A sum of squares for the Ising model in a tilted field on an infinite chain with bonds up to third neighbours

Each site has a spin ½ with Pauli matrices X, Y, Z, and a string is a product of these. H is the sum of h over all shifts of the site numbers. Enclose the ground-state energy per site, e₀, for
  (a) h = 3Z₁Z₂ + 2Z₁Z₃ + 3Z₁Z₄ − 5X₁ − 2Z₁
  (b) h = 4Z₁Z₂ + 4Z₁Z₃ + Z₁Z₄ − 5X₁ − Z₁

Bounds are rounded outwards (lower ones down, upper ones up). Unless stated otherwise, percentages come from the rounded numbers as printed.

(a) Giving each term its own lowest eigenvalue, e₀ ≥ −15. The aim is to write the energy as a constant plus squares A†A, whose means cannot be negative. H is unchanged by shifts. Average the ground state over them, and write ≃ between operators that then have equal means. In A†A, two strings with real coefficients leave a cross term only if they commute, and a relative factor i reverses that. Take
  A₁ = 6 + 3Z₁Z₄ + Z₂Z₄ + 2Z₃Z₄ − 5X₄ − Z₄
    A₁² = 76 + 36Z₁Z₄ + 12Z₂Z₄ + 24Z₃Z₄ − 60X₄ − 12Z₄ + 6Z₁Z₂ + 12Z₁Z₃ − 6Z₁ + 4Z₂Z₃ − 2Z₂ − 4Z₃ ≃ 76 + 36Z₁Z₄ + 24Z₁Z₃ + 34Z₁Z₂ − 60X₁ − 24Z₁
Let W = A₁², and compare it with the energy term by term:
operator | coefficient in W | in 12h
Z₁Z₂ | 34 | 36
Z₁Z₃ | 24 | 24
Z₁Z₄ | 36 | 36
X₁ | −60 | −60
Z₁ | −24 | −24
1 | 76 | 0
So 12h ≃ W − 76 + 2Z₁Z₂. As ⟨W⟩ ≥ 0 and no string's mean exceeds 1 in size, e₀ ≥ (−76 − 2)/12 = −13/2 = −6.5.

For an upper bound, take the state (unnormalized, with Z = 1 on ↑), repeated every two sites:
  3|↑↑⟩ + |↑↓⟩ + 7|↓↑⟩ + 2|↓↓⟩ on sites 2 and 5, with ⟨X₂⟩ = 46/63, ⟨Z₂⟩ = −43/63, ⟨X₅⟩ = 34/63, ⟨Z₅⟩ = 53/63, ⟨Z₂Z₅⟩ = −37/63
A term's mean is the product of its parts' means in the blocks. The terms of h and of its shift by 1 give e₀ ≤ [3·(53/63)·(−43/63) + 2·(53/63)·(53/63) + 3·(53/63)·(−43/63) − 5·(34/63) − 2·(53/63) + 3·(−43/63)·(53/63) + 2·(−43/63)·(−43/63) + 3·(−37/63) − 5·(46/63) − 2·(−43/63)]/2 ≤ −5.6245.

Hence −6.5 ≤ e₀ ≤ −5.6245, a gap of 16% of the trial energy's depth below the spectrum's mean (at 0). A ring of 12 sites gives −5.880 (uncertified).

(b) Term by term, e₀ ≥ −15. Average as before. Take
  A₁ = 3 − 2Z₁Z₃ + 6Z₃Z₅ − 5iZ₃Y₅
    A₁†A₁ = 74 − 12Z₁Z₃ + 36Z₃Z₅ − 24Z₁Z₅ − 60X₅ ≃ 74 + 24Z₁Z₃ − 24Z₁Z₅ − 60X₁
  A₂ = 10 + 3Z₁Z₃ + 3Z₂Z₃ + 4Z₃Z₄ + 4Z₃Z₅ − 9X₃ − Z₃
    A₂² = 232 + 60Z₁Z₃ + 60Z₂Z₃ + 80Z₃Z₄ + 80Z₃Z₅ − 180X₃ − 20Z₃ + 18Z₁Z₂ + 24Z₁Z₄ + 24Z₁Z₅ − 6Z₁ + 24Z₂Z₄ + 24Z₂Z₅ − 6Z₂ + 32Z₄Z₅ − 8Z₄ − 8Z₅ ≃ 232 + 164Z₁Z₃ + 190Z₁Z₂ − 180X₁ − 48Z₁ + 48Z₁Z₄ + 24Z₁Z₅
Let W = A₁†A₁ + A₂²:
operator | in W | in 48h
Z₁Z₂ | 190 | 192
Z₁Z₃ | 24 + 164 = 188 | 192
Z₁Z₄ | 48 | 48
X₁ | −60 − 180 = −240 | −240
Z₁ | −48 | −48
Z₁Z₅ | −24 + 24 = 0 | 0
1 | 74 + 232 = 306 | 0
So 48h ≃ W − 306 + 2Z₁Z₂ + 4Z₁Z₃. Thus e₀ ≥ (−306 − 2 − 4)/48 = −13/2 = −6.5.

For an upper bound, start from the state with X₁ = X₂ = 1, repeated every two sites. With c = cos θ and s = sin θ, U = exp(iθG/2) has U†PU = cP + i·sPG if P anticommutes with G. Apply U, with all its repeats, in turn for
  G = Z₂Y₃, c₁ = 12/13, s₁ = −5/13
  G = Z₁Y₂, c₂ = 40/41, s₂ = −9/41
Only products of the fixed strings have nonzero means in the starting state, so ⟨Z₁Z₂⟩ = c₁s₂ = −108/533, ⟨Z₁Z₃⟩ = ⟨Z₁Z₄⟩ = ⟨Z₁⟩ = ⟨Z₂Z₅⟩ = ⟨Z₂⟩ = 0, ⟨X₁⟩ = ⟨X₂⟩ = c₁c₂ = 480/533, ⟨Z₂Z₃⟩ = s₁c₂ = −200/533, ⟨Z₂Z₄⟩ = c₁s₁c₂s₂ = 21600/284089. The terms of h and of its shift by 1 give e₀ ≤ [4·(−108/533) − 5·(480/533) + 4·(−200/533) + 4·(21600/284089) − 5·(480/533)]/2 ≤ −5.5064.

Hence −6.5 ≤ e₀ ≤ −5.5064, a gap of 18% of the trial energy's depth below the spectrum's mean (at 0). A ring of 12 sites gives −6.041. Of the unrounded lower bound's slack in that ring, in shares rounded to add up, the squares in turn hold 42%, 38%, and the leftover terms 20%.